Rydberg blockade on a trivalent cage of 4 quadrilaterals, 4 pentagons and 4 hexagons, at detuning Δ = 2

Among 20 atoms, the blockaded pairs are the path 1–2–…–20, 1–5, 1–7, 2–9, 3–10, 4–13, 6–15, 8–17, 11–18, 12–19, 14–20, 16–20. No such pair may be doubly excited. In units of half the Rabi frequency, H = −Σ σˣᵢ − Δk on the allowed configurations, where k counts excited atoms and Δ = 2. Bound the lowest energy E₀.

Bounds, including those on Hψ/ψ, ⟨k⟩ and the cliques' levels, are rounded outwards (lower ones down, upper ones up) unless marked ≈. Widths come from the printed bounds.

Keeping the blockade only inside the cliques {1,5}, {2,9}, {3,4}, {6,15}, {7,8}, {10,11}, {12,19}, {13,14}, {16,20}, {17,18} enlarges the space, which can only lower the energy. Each clique is then a superatom whose drive grows as √size, with lowest level −(2 + √(4 + 4×2))/2 > −2.733, so E₀ ≥ −10×2.733 = −27.33.

Off-diagonal elements are ≤ 0, so E₀ ≥ min Hψ/ψ for any ψ > 0 (Barta). The N(k) configurations with k excitations leave at most F(k) atoms free to be excited. Take ψ = 1.25ᵏ. Then Hψ/ψ (last column) is lowest for an excited set that leaves the most free:
k | N | such a set | its free atoms | F | −k/1.25 − 2k − 1.25F ≥
0 | 1 | {} | {1…20} | 20 | −25
1 | 20 | {1} | {3,4,6,8…20} | 16 | −22.8
2 | 160 | {1,6} | {3,4,8…14,16…20} | 14 | −23.1
3 | 660 | {1,3,6} | {8,9,11,12,13,14,16…20} | 11 | −22.15
4 | 1514 | {3,5,7,9} | {11…20} | 10 | −23.7
5 | 1952 | {1,4,6,14,16} | {8…12,18,19} | 7 | −22.75
6 | 1372 | {1,4,6,8,14,16} | {10,11,12,18,19} | 5 | −23.05
7 | 488 | {1,4,6,8,10,12,18} | {14,16,20} | 3 | −23.35
8 | 77 | {3,5,7,9,11,13,15,17} | {19,20} | 2 | −24.9
9 | 4 | {1,4,6,8,10,12,14,16,18} | {} | 0 | −25.2
So this ψ gives E₀ ≥ −25.20. From above, ψ = 2.4ᵏ weights the rows by N×5.76ᵏ, mostly k = 5 (4.3%), k = 6 (17.4%), k = 7 (35.6%), k = 8 (32.4%) and k = 9 (9.7%). The unrounded weights give ⟨k⟩ ≥ 7.238, so E₀ ≤ −(2 + 2/2.4)⟨k⟩ ≤ −20.50.

Now let ψ be any function of k. Barta gives E₀ ≥ −23.79 if every ratio r(k) = ψ(k+1)/ψ(k) has F(k)r(k) ≤ 23.79 − 2k − k/r(k−1). Rounding each down:
  r(0) = 23.79/20 → 1.189
  r(1) = (23.79 − 2 − 1/1.189)/16 → 1.309
  r(2) = (23.79 − 4 − 2/1.309)/14 → 1.304
  r(3) = (23.79 − 6 − 3/1.304)/11 → 1.408
  r(4) = (23.79 − 8 − 4/1.408)/10 → 1.294
  r(5) = (23.79 − 10 − 5/1.294)/7 → 1.418
  r(6) = (23.79 − 12 − 6/1.418)/5 → 1.511
  r(7) = (23.79 − 14 − 7/1.511)/3 → 1.719
  r(8) = (23.79 − 16 − 8/1.719)/2 → 1.568
and finally 23.79 − 18 − 9/1.568 ≈ 0.050 ≥ 0. This is a tridiagonal eigenproblem with squared off-diagonals (k+1)F(k) = 20, 32, 42, 44, 50, 42, 35, 24, 18. Rayleigh's upper bound replaces F(k) by its mean (k+1)N(k+1)/N(k), giving 20, 2²×160/20 ≈ 32.0, 3²×660/160 ≈ 37.1, 4²×1514/660 ≈ 36.7, 5²×1952/1514 ≈ 32.2, 6²×1372/1952 ≈ 25.3, 7²×488/1372 ≈ 17.4, 8²×77/488 ≈ 10.1, 9²×4/77 ≈ 4.21.

Barta's and Rayleigh's bounds, each optimized separately, with parameters counted after symmetry and widths relative to the 4.0844 that driving provably gains below −18:
  ψ(k), from the two tridiagonal eigenvalues (9 parameters): [−23.7809, −20.6524], 77%
  a factor per excited atom (4 parameters): [−25.0704, −21.0957], 97.3%
  × a function of k (12 parameters, 0.1 s): [−23.5475, −21.1130], 60%
  × a factor per free atom (16 parameters, 0.4 s): [−22.3663, −21.8942], 12%
  × second-neighbour pair factors (24 parameters, 0.3 s): [−22.2538, −21.9279], 8.0%
  eigenvector (all 6248 configurations): [−22.0845, −22.0844]

With 24 parameters, the ψ found by minimizing ⟨H⟩ has min Hψ/ψ ≈ −30.98, while Barta's best ψ has ⟨H⟩ ≈ −21.48.

Eigenvectors also give E₀ ≥ −20.2275 at Δ = 1.75 and −23.9996 at 2.25. By concavity in Δ, the ground state's ⟨k⟩ lies between 4(22.0844 − 20.2275) = 7.4276 and 4(23.9996 − 22.0844) = 7.6608.